Cutting a 2×7 ladder into fragments: lower bounds in the attractive Hubbard model

The 14 sites have one orbital each, and the 19 bonds are 1–2–…–7, 8–9–…–14, 1–8, 2–9, 3–10, 4–11, 5–12, 6–13 and 7–14. The Hamiltonian is H = −t Σ hᵢⱼ + U Σ nᵢ↑nᵢ↓, where hᵢⱼ = Σσ (c†ᵢσ cⱼσ + h.c.) hops along a bond. Here t = 1 and U = −4, so energies are in units of t.

We bound E₀, the lowest energy of this finite lattice model with seven electrons, using interacting pieces of at most six sites.

Bounds are rounded outwards (lower ones down, upper ones up). Gaps and percentages come from the printed numbers.

From above, the best determinant found gives −18.864 and a Lanczos vector of spin 1/2 over 364,364 determinants gives E₀ ≤ −20.630, with a hopping energy of −12.8. For a lower bound, put xᵢ = nᵢ − 1 and qᵢ = xᵢ²/2. Since Σxᵢ = −7, the on-site terms equal −4Σqᵢ + 14, and any multiple μ(Σxᵢ + 7) can be subtracted. If H is cut into pieces, E₀ is at least the sum of their lowest eigenvalues, each taken over all electron numbers N and spins S (Anderson's bound).

Start with the squares. Each term is shared equally among those of the six pieces that contain it. Here μ = −0.6, which leaves a constant of 18.2. Like pieces share a row.

piece | how many | N, S | energy ≥
−(h₁₂ + h₁₈ + h₈₉) − 0.5h₂₉ − 4(q₁ + q₈) − 2(q₂ + q₉) + 0.6(x₁ + x₈) + 0.3(x₂ + x₉) | 2 | 2, 0 | −8.675
−(h₂₃ + h₉,₁₀) − 0.5(h₂₉ + h₃,₁₀) − 2(q₂ + q₃ + q₉ + q₁₀) + 0.3(x₂ + x₃ + x₉ + x₁₀) | 4 | 4, 0 | −6.501

So E₀ ≥ 18.2 − 2×8.675 − 4×6.501 = −25.154. The pieces' ground states disagree: ⟨h₂₉⟩ is 0.07 in {2, 3, 9, 10} but 0.92 in {1, 2, 8, 9} (the symmetry-averaged trial state has 0.82), and ⟨q₂⟩ is 0.367 in {2, 3, 9, 10} but 0.396 in {1, 2, 8, 9} (the trial state has 0.389). Moving a little of a term to the piece where it contributes the higher energy raises the sum.

The next table tunes the shares, then adds a free-electron piece that spans the whole graph (its minimum is −Σ|one-electron levels|), and then lets overlapping pieces trade terms Sᵢ·Sⱼ, xᵢxⱼ and longer hops that cancel in the sum. Each entry has its own tuned μ. A piece that lies inside a larger one is dropped.

pieces | how many | sites in each | equal | tuned | free piece | trades | gap/hopping energy | seconds
bonds | 19 | 2 | −29.14 | −27.70 | −26.18 | −26.18 | 43% | 0.5
stars (a site and its neighbours) | 14 | 3–4 | −28.17 | −24.56 | −24.12 | −23.19 | 20% | 0.7
connected triples | 34 | 3 | −28.00 | −25.94 | −24.89 | −24.01 | 26% | 1.4
squares | 6 | 4 | −24.69 | −24.63 | −24.24 | −23.93 | 26% | 0.5
connected sets of four | 54 | 4 | −27.26 | −24.42 | −23.99 | −22.94 | 18% | 10
fused squares (joined in pairs where they share a bond) | 5 | 6 | −22.67 | −21.96 | −21.96 | −21.85 | 9.5% | 9.9
bonds with all their neighbours | 13 | 6 | −24.07 | −21.96 | −21.96 | −21.85 | 9.5% | 37

For the bonds with all their neighbours, the three steps remove 61%, 0% and 3% of the equal shares' gap.

Here is a whole certificate on the fused squares, with the shares from the column “tuned” rounded. Here μ = −0.55, which leaves a constant of 17.85. Copies are images under the symmetries of H. A piece's slack is its mean in the symmetry-averaged trial state less its bound.

piece | copies | N, S | energy ≥ | slack
−(h₁₂ + h₁₈ + h₈₉) − 0.55(h₂₃ + h₉,₁₀) − 0.85h₂₉ − 0.1h₃,₁₀ − 4(q₁ + q₈) − 3.75(q₂ + q₉) + 0.1(q₃ + q₁₀) + 0.55(x₁ + x₈) + 0.45(x₂ + x₉) + 0.1(x₃ + x₁₀) | 2 | 4, 0 | −10.875 | 0.195
−0.45(h₂₃ + h₉,₁₀) − 0.15(h₂₉ + h₄,₁₁) − 0.5(h₃₄ + h₁₀,₁₁) − 0.7h₃,₁₀ − 0.25(q₂ + q₉) − 3.55(q₃ + q₁₀) − 0.35(q₄ + q₁₁) + 0.1(x₂ + x₄ + x₉ + x₁₁) + 0.3(x₃ + x₁₀) | 2 | 4, 0 | −5.877 | 0.361
−0.5(h₃₄ + h₄₅ + h₁₀,₁₁ + h₁₁,₁₂) − 0.2(h₃,₁₀ + h₅,₁₂) − 0.7h₄,₁₁ − 0.55(q₃ + q₅ + q₁₀ + q₁₂) − 3.3(q₄ + q₁₁) + 0.15(x₃ + x₅ + x₁₀ + x₁₂) + 0.35(x₄ + x₁₁) | 1 | 2, 0 | −6.356 | 0.268

So E₀ ≥ 17.85 − 2×10.875 − 2×5.877 − 6.356 = −22.010. The slacks of all copies add up to 1.380, which is this certificate's gap, and 52% of that lies in the piece on {2, 3, 4, 9, 10, 11} and its image. The best entry in the table of all the cuts gives −21.85 ≤ E₀ ≤ −20.630.